The saturation field of the spin-1 Heisenberg two-leg ladder with four-spin exchange

Each cell n ∈ ℤ has spins aₙ and bₙ of length 1 (ħ = 1), and

H = H₀ − h Sᶻ_total, with H₀ = Σₙ [aₙ·aₙ₊₁ + bₙ·bₙ₊₁ + 2 aₙ·bₙ − 0.5 (aₙ·aₙ₊₁)(bₙ·bₙ₊₁)].

Bracket h_sat, the least h at which the polarized state is a ground state.

Bounds and percentage ranges are rounded outwards (lower ends down, upper ends up). Excesses come from the printed numbers.

The polarized state has ⟨H₀⟩ = 2 × 1 + 2 × 1 − 0.5 × 1 = 3.5 per cell. A magnon (one spin lowered by a step) of momentum k costs an eigenvalue of h + T, where the Hermitian matrix T has

T_aa = −3 + cos k, T_bb = −3 + cos k, T_ab = 2.

With u = cos k, det(h + T) = (h + u − 5)(h + u − 1). This is h(h − 4) at k = 0 and (h − 6)(h − 2) at k = π. Over all k, the largest root in h occurs at k = π. Below it a magnon lowers the energy, so h_sat ≥ h₁ = 6, where det(h + T) = (u + 1)(u + 5).

N magnons that change H₀ by E prove h_sat ≥ −E/N. A site named twice is lowered twice. On Bloch sums of the magnon pairs a₁b₁, a₁a₂, a₁b₂ and b₁a₂ with momentum 0, H₀ changes by [[−6, 0, 2, 2], [0, −5.5, 2, 2], [2, 2, −6.5, −0.5], [2, 2, −0.5, −6.5]], with lowest level at most −10.4291, so h_sat ≥ 5.2145, not yet above h₁. Each row below limits the span from the first magnon to the last, in sites ordered a₁, b₁, a₂, …, which cramps the larger N.

N | greatest span | states | momentum | mean span | h_sat ≥ | above h₁?
2 | 48 | 98 | 0 | 2.7 | 6.1252 | yes
3 | 24 | 648 | π | 6.2 | 6.1396 | yes
4 | 12 | 860 | 0 | 7.2 | 6.1179 | yes
5 | 8 | 756 | π | 6.1 | 5.8098 | no
6 | 6 | 432 | 0 | 5.3 | 5.0799 | no

The three magnons favour a₁b₂a₃ (4.0%), b₁a₂b₃ (4.0%) and a₁a₂b₃ (2.5%), with the rest spread over other configurations. A matrix-product state of bond dimension 16 has ⟨H₀⟩ ≤ −0.30968 and ⟨Sᶻ⟩ ≥ 1.38445 per cell, which gives h_sat ≥ (3.5 + 0.30968)/(2 − 1.38445) ≥ 6.1890.

From above, H is the sum of the translates of

K = a₁·a₂ + b₁·b₂ + a₁·b₁ + a₂·b₂ − (1/2) (a₁·a₂)(b₁·b₂) − h[(1/2) (aᶻ₁ + aᶻ₂ + bᶻ₁ + bᶻ₂)],

whose polarized state lies below all its states with 1, 2, 3 and 4 magnons beyond h ≈ 6.000, 6.562, 6.208 and 5.476 respectively (no larger number needs more than the highest of these), so h_sat ≤ 6.562. Longer runs of sites, and added terms that cancel between translates, give these upper bounds:

best cluster tried of each length | equal shares | best terms added | excess over 6.1890 | time
a₁…b₂ | 6.562 | 6.562 | 6.0% | 0.06 s
a₁…a₃ | 7.303 | 6.357 | 2.7% | 0.2 s
a₁…b₃ | 6.641 | 6.276 | 1.4% | 1 s

So 6.1890 ≤ h_sat ≤ 6.276, which exceeds h₁ by 3.1 to 4.6%. The lower bound comes from the matrix-product state, and the upper from the row a₁…b₃, by separate certificates that are not printed.

With coupling g on (aₙ·aₙ₊₁)(bₙ·bₙ₊₁), and 2, 3 and 4 magnons kept within spans of only 32, 16 and 10 sites, which can understate or hide their binding:

g | h₁ | reached at | from 2 to 4 magnons | best upper bound on a₁…b₃
−0.25 | 7 | k = π | not needed | 7.0001
−0.75 | 5 | k = π | 5.7468 (N = 4) | 6.0374
−1 | 4 | every k | 5.5327 (N = 4) | 5.9396
−1.5 | 4 | k = 0 | 5.3579 (N = 4) | 5.9697
−2 | 4 | k = 0 | 5.3847 (N = 4) | 6.0649